Ternary alloy on the chain: how to share the energy among clusters

The infinite chain has a site at every integer x, and R is the distance between two sites. Each site holds an atom X, Y or Z. An X or Y has the energy −μ, and a pair of them has V, labelled by its symmetry class and species. Z has no energy.

class | R² | example | pairs per site
1 | 1 | 0 to 1 | 1
3 | 9 | 0 to 3 | 1

Bound the ground-state energy per site, E₀, for (V₁_XX, V₁_YY, V₁_XY, V₃_XX, V₃_YY, V₃_XY, μ_X, μ_Y) = (4, 2, 4, 1, 1, −1, 2, 3), (12, 13, −3, 7, −6, 8, 4, 12) and (10, −4, 7, −3, 4, −1, 5, 4).

With θ and P the fractions of sites and of ordered pairs that hold those species, the energy per site is E = V₁_XX P₁_XX + V₁_YY P₁_YY + 2V₁_XY P₁_XY + V₃_XX P₃_XX + V₃_YY P₃_YY + 2V₃_XY P₃_XY − μ_X θ_X − μ_Y θ_Y. If a cluster's energy ε averages to E over its symmetry images, then E₀ ≥ min ε. Equal shares divide each coefficient by the number of such terms in the cluster. Optimized shares, from a linear program, move weight between terms that are congruent under the lattice's symmetries. Consistent marginals also allow differences of congruent products that are not in H, which average to zero too. Every bound is checked exactly on all states. The clusters need not be nested, and a site's letter also stands for its value.

sites | cluster | terms in θ_X, θ_Y, P₁_XX, P₁_YY, P₁_XY, P₃_XX, P₃_YY, P₃_XY | states up to symmetry
4 | a at −1, b at 0, c at 1, d at 2 | 4, 4, 3, 3, 6, 1, 1, 2 | 45
5 | a at −1, b at 0, c at 1, d at 2, e at 3 | 5, 5, 4, 4, 8, 2, 2, 4 | 135
7 | a at −2, b at −1, c at 0, d at 1, e at 2, f at 3, g at 4 | 7, 7, 6, 6, 12, 4, 4, 8 | 1134

For (4, 2, 4, 1, 1, −1, 2, 3), take species X where x ≡ 0 mod 5; species Y for 2, 3; otherwise species Z (5-site cell). Its moments (θ_X, θ_Y, P₁_XX, P₁_YY, P₁_XY, P₃_XX, P₃_YY, P₃_XY) are (1/5, 2/5, 0, 1/5, 0, 0, 0, 1/5), so E₀ ≤ −8/5. The table gives a lowest state of each cluster under equal shares, and its lower bounds. Gaps, in brackets, are relative to the ordering energy (a uniformly random configuration’s energy minus this one’s), −1/9 + 8/5 = 67/45. Consistent marginals gain nothing over optimized shares on these clusters.

sites | lowest state | equal | optimized
4 | XZYY | −7/3 (49%) | −8/5
5 | YZYZY | −9/5 (13%) | −8/5
7 | YYZXZYY | −11/6 (16%) | −8/5

So E₀ = −8/5. On 4 sites equal shares pick XZYY, which, averaged over the cluster's symmetries, gives ⟨bˣ⟩ = 0 but ⟨aˣ⟩ = 1/2 (aˣ is 1 if a holds X, and otherwise 0), although these are congruent.

For (12, 13, −3, 7, −6, 8, 4, 12), take species X where x ≡ 0 mod 6; species Z for 3; otherwise species Y (6-site cell). Its moments are (1/6, 2/3, 0, 1/3, 1/6, 0, 2/3, 0), so E₀ ≤ −28/3. Gaps, in brackets, are relative to the ordering energy, −4/3 + 28/3 = 8. Consistent marginals gain nothing over optimized shares on these clusters.

sites | lowest state | equal | optimized
4 | YZXY | −14 (58%) | −28/3
5 | YYXYY | −57/5 (26%) | −28/3
7 | YZYYXYY | −433/42 (12%) | −28/3

So E₀ = −28/3. On 4 sites equal shares pick YZXY, which gives ⟨bʸ⟩ = 0 but ⟨aʸ⟩ = 1.

For (10, −4, 7, −3, 4, −1, 5, 4), take species X where x ≡ 0 mod 6; species Z for 1, 5; otherwise species Y (6-site cell). Its moments are (1/6, 1/2, 0, 1/3, 0, 0, 0, 1/6), so E₀ ≤ −9/2. Gaps, in brackets, are relative to the ordering energy, −8/9 + 9/2 = 65/18. Consistent marginals gain nothing over optimized shares on these clusters.

sites | lowest state | equal | optimized
4 | ZYYY | −17/3 (32%) | −9/2
5 | XZYYY | −59/10 (39%) | −9/2
7 | XZYYYZX | −209/42 (13%) | −9/2

So E₀ = −9/2.

The linear programs for the two largest clusters took 0.04 s on 5 sites and 0.6 s on 7 sites.